The one-dimensional soft-Coulomb model of [He–H–He]⁺

Four electrons on a continuous line repel by w(r) = 1/√(r² + 1), in atomic units. Fixed nuclei of charges 2, 1 and 2 at x = −2, 0 and 2 attract each with v(x) = −2/√((x + 2)² + 1) − 1/√(x² + 1) − 2/√((x − 2)² + 1). E is the lowest singlet, and E′ the second singlet. Nuclear repulsion is not included.

Bounds, including those on v and orbital energies, are rounded outwards (lower ones down, upper ones up). Gaps come from the printed numbers.

Cutting the line at ±13 with Neumann conditions can only lower E, and v ≥ −0.391 outside. With one, two, three or four electrons out there, their repulsion dropped and the rest bounded as below, the energy is at least −6.407 − 0.391 = −6.798, −4.870 − 2 × 0.391 = −5.652, −2.699 − 3 × 0.391 = −3.872 or −4 × 0.391 = −1.564. So a lower bound for |x| < 13 holds on the whole line, up to −6.798.

At the nuclei, v(0) = −2/√5 − 1 − 2/√5 = −2.789 and v(2) = −2/√17 − 1/√5 − 2 = −2.932. Inside the cuts, orbitals 1 to 6 have energies of at least −2.699, −2.437, −1.954, −1.456, −1.113, −0.852. Dropping w gives E ≥ −2 × 2.699 − 2 × 2.437 = −10.272.

A preliminary trial state gives E ≤ −7.46. Bazley's inequality w ≥ P[P(w + c)⁻¹P]⁻¹P − c holds for any projection P and shift c > 0. If P keeps the orbital products with energy under the cutoff −7.46 + 6c, all others stay at or above −7.46, and a finite matrix gives the bound. Projected singly, the pairs in the orbitals (1,1,2,2), even or odd under exchange, would trade means for harmonic means:
pair | number | ⟨w⟩ | 1/⟨1/(w + 0.02)⟩ − 0.02
(1,1) even | 1 | 0.619 | 0.517
(1,2) odd | 3 | 0.540 − 0.167 ≈ 0.373 | 0.332
(1,2) even | 1 | 0.540 + 0.167 ≈ 0.707 | 0.627
(2,2) even | 1 | 0.539 | 0.396
First order is about −10.272 + 0.619 + 3 × 0.373 + 0.707 + 0.539 ≈ −7.288. The cutoff −7.34 keeps 81 singlets and gives −7.487. The best trial state's main configurations in the first eight orbitals have these uncertified weights.
orbitals | energy | in that matrix's lowest state | in the best trial state
(1,1,2,2) | −2 × 2.699 − 2 × 2.437 = −10.272 | 0.8246 | 0.8202
(1,2,2,3) | −2.699 − 2 × 2.437 − 1.954 = −9.527 | 0.0990 | 0.0967
(1,1,2,4) | −2 × 2.699 − 2.437 − 1.456 = −9.291 | 0.0612 | 0.0639
(1,1,3,3) | −2 × 2.699 − 2 × 1.954 = −9.306 | 0.0055 | 0.0063
(1,2,2,5) | −2.699 − 2 × 2.437 − 1.113 = −8.686 | 0.0043 | 0.0048
(1,2,3,4) | −2.699 − 2.437 − 1.954 − 1.456 = −8.546 | 0.0011 | 0.0011
(1,1,2,6) | −2 × 2.699 − 2.437 − 0.852 = −8.687 | 0.0008 | 0.0009
all others | – | 0.0035 | 0.0061

Rayleigh–Ritz with walls at ±13 gives upper bounds, and gaps are relative to w's effect, 2.80.
c | cutoff | Neumann states | lower | upper | gap | time
0.02 | −7.34 | 81 | −7.487 | −7.466 | 0.75% | 60 ms
0.15 | −6.56 | 199 | −7.4767 | −7.4688 | 0.28% | 90 ms
0.3 | −5.66 | 508 | −7.4731 | −7.4694 | 0.13% | 0.19 s
0.5 | −4.46 | 1403 | −7.4714 | −7.4698 | 0.057% | 1.0 s
So −7.4714 ≤ E ≤ −7.4698. Removing electrons in turn (the least spin is lowest, by Lieb–Mattis) leaves [He–H–He]²⁺ in [−6.40623, −6.40547], costing 1.06357 to 1.06593, then [He–H–He]³⁺ in [−4.86919, −4.86918], costing 1.53628 to 1.53705, then [He–H–He]⁴⁺ in [−2.69899, −2.69898], costing 2.17019 to 2.17021.

The same method encloses the other state.
state | bound without w (inside the cuts) | main orbitals and weight | lower | upper | minus E
second singlet | −9.789 | (1,1,2,3), 69% | −6.9615 | −6.9584 | [0.5083, 0.5130]

Moving the three nuclei gives:
spacings | nuclear repulsion | that plus E | E′ − E
1, 1 | 4w(1) + 4w(2) = 4.6173 | [−4.1230, −4.1175] | [0.5487, 0.5592]
1.5, 1.5 | 4w(1.5) + 4w(3) = 3.4837 | [−4.5799, −4.5755] | [0.5515, 0.5596]
2, 2 | 4w(2) + 4w(4) = 2.758997 | [−4.7125, −4.7108] | [0.5083, 0.5130]
2.5, 2.5 | 4w(2.5) + 4w(5) = 2.2700 | [−4.7213, −4.7177] | [0.4312, 0.4398]
3.5, 3.5 | 4w(3.5) + 4w(7) = 1.6646 | [−4.6408, −4.6345] | [0.2645, 0.2780]
So along this path the total has a local minimum between (2, 2) and (3.5, 3.5).